How a potential on H polarizes the rest of HCaCl

HCaCl is linear, in the order H–Ca–Cl along z. It has Ca–H = 2.03 Å and Ca–Cl = 2.47 Å. Ĥ is the Coulomb Hamiltonian of 10 electrons (28 more are frozen) in 9 orbitals: 9σ² 10σ² 4π⁴ 11σ² of Hartree–Fock (RHF) in cc-pVDZ, and the 4 virtual combinations closest to the ANO-RCC-MB space. Its rounded integrals define a finite-basis problem, not the continuum one. Energies are in Eh, with totals counted from E(RHF) = −1136.917 Eh. The Fock levels are 9σ −1.007 (90% on Cl), 10σ −0.444 (92% on Cl), 4π −0.417 (98% on Cl), 11σ −0.343 (63% on H), 5π 0.062 (98% on Ca), 12σ 0.080 (87% on Ca) and 13σ 0.290 (70% on Ca). Percentages are uncertified weights of orbitals on atoms and, below, of vectors in excitations i → a of the RHF determinant (only the largest are listed).

ψ is the lowest of 1436 ¹A₁ states (in C₂v), with energy E₀. Let O_b be the number of valence electrons on atom b, in Löwdin-orthogonalized projections of the valence ANO-RCC-MB functions. Adding −εO_a to Ĥ, where a is H, changes ⟨O_b⟩ by εR_b to first order. Bound R_b, first when b is Ca. Bounds are rounded outwards. Widths are taken from the printed bounds; other table entries, intermediate steps and diagnostics use unrounded values.

As an exception, the self-response's ratio to the uncoupled one comes from the printed numbers. Its range is rounded outwards.

R_b = 2⟨f|K⁻¹|g⟩, where K = Ĥ − E₀, and f and g are the parts of O_aψ and O_bψ orthogonal to ψ. An untimed diagonalization, then verified, supplies ψ and the gap in K ⪰ Δ for each symmetry in which f has a part:
symmetry | states | lowest state | Δ | f consists of | ‖f‖ | ‖g‖ | ⟨f, g⟩
¹A₁ | 1435 | 89% 11σ → 12σ | 0.233 | 74% 11σ → 13σ and 18% 11σ → 12σ | 0.5864 | 0.7895 | −0.3405

For any x and y, with residuals r = f − Kx and s = g − Ky, J = ⟨f, y⟩ + ⟨x, s⟩ is off by ⟨r|K⁻¹|s⟩. As ‖2K⁻¹ − 1/Δ‖ ≤ 1/Δ, R_b lies in 2J + (⟨r, s⟩ ± ‖r‖‖s‖)/Δ (Barnsley–Robinson). With x = y = 0 this is (−0.3405 ± 0.5864×0.7895)/0.233 ≈ [−3.45, 0.53]. Taking x = f/ω, with f's mean excitation energy ω = 0.411, and y likewise, gives −1.6880 + (−0.005508 ± 0.1519×0.3909)/0.233 ≈ [−1.97, −1.45]. Later rows make J stationary in larger spaces: the span of O_cψ over all atoms c, or excitations of the determinant. Widths are relative to the uncertified R_b = −1.80.
x and y | dimension | ms | 2J | centre shift | ± | R_b | relative width | R_a
x = y = 0 | 0 | 3 | 0 | −1.461 | 1.987 | [−3.45, 0.53] | 221% | [0.00, 2.96]
x ∝ f, y ∝ g | 1 | 6 | −1.688 | −0.024 | 0.255 | [−1.97, −1.45] | 29% | [1.67, 1.88]
span of all O_cψ | 2 | 4 | −1.682 | −0.07 | 0.188 | [−1.94, −1.56] | 21% | [1.67, 1.87]
singles | 8 | 15 | −1.652 | −0.212 | 0.347 | [−2.22, −1.51] | 39% | [1.67, 2.11]
up to doubles | 77 | 15 | −1.775 | −0.061 | 0.102 | [−1.94, −1.73] | 12% | [1.79, 1.91]
up to triples | 297 | 14 | −1.7937 | −0.0087 | 0.0107 | [−1.814, −1.791] | 1.3% | [1.8129, 1.8216]
up to quadruples | 750 | 26 | −1.795941 | −0.000019 | 0.000135 | [−1.79610, −1.79582] | 0.016% | [1.81397, 1.81413]
up to quintuples | 1162 | 61 | −1.7959428 | −0.0000055 | 0.0000117 | [−1.795960, −1.795936] | 0.0013% | [1.813986, 1.813991]

For all atoms, beside the uncertified sum over uncoupled RHF orbitals:
b | bonds from H | ⟨f, g⟩ | uncoupled | x ∝ f, y ∝ g | span of all O_cψ | up to quintuples | first of all the trial spaces to fix the sign
H | 0 | 0.3439 | 1.492 | [1.67, 1.88] | [1.67, 1.87] | [1.813986, 1.813991] | x ∝ f, y ∝ g
Ca | 1 | −0.3405 | −1.483 | [−1.97, −1.45] | [−1.94, −1.56] | [−1.795960, −1.795936] | x ∝ f, y ∝ g
Cl | 2 | −0.0034 | −0.010 | [−0.21, 0.16] | [−0.20, 0.16] | [−0.018052, −0.018029] | up to triples

Alternation of the sign with the number of bonds provably fails at Cl. By the best bounds on R_a, the self-response is 1.21 to 1.22 times the uncoupled one.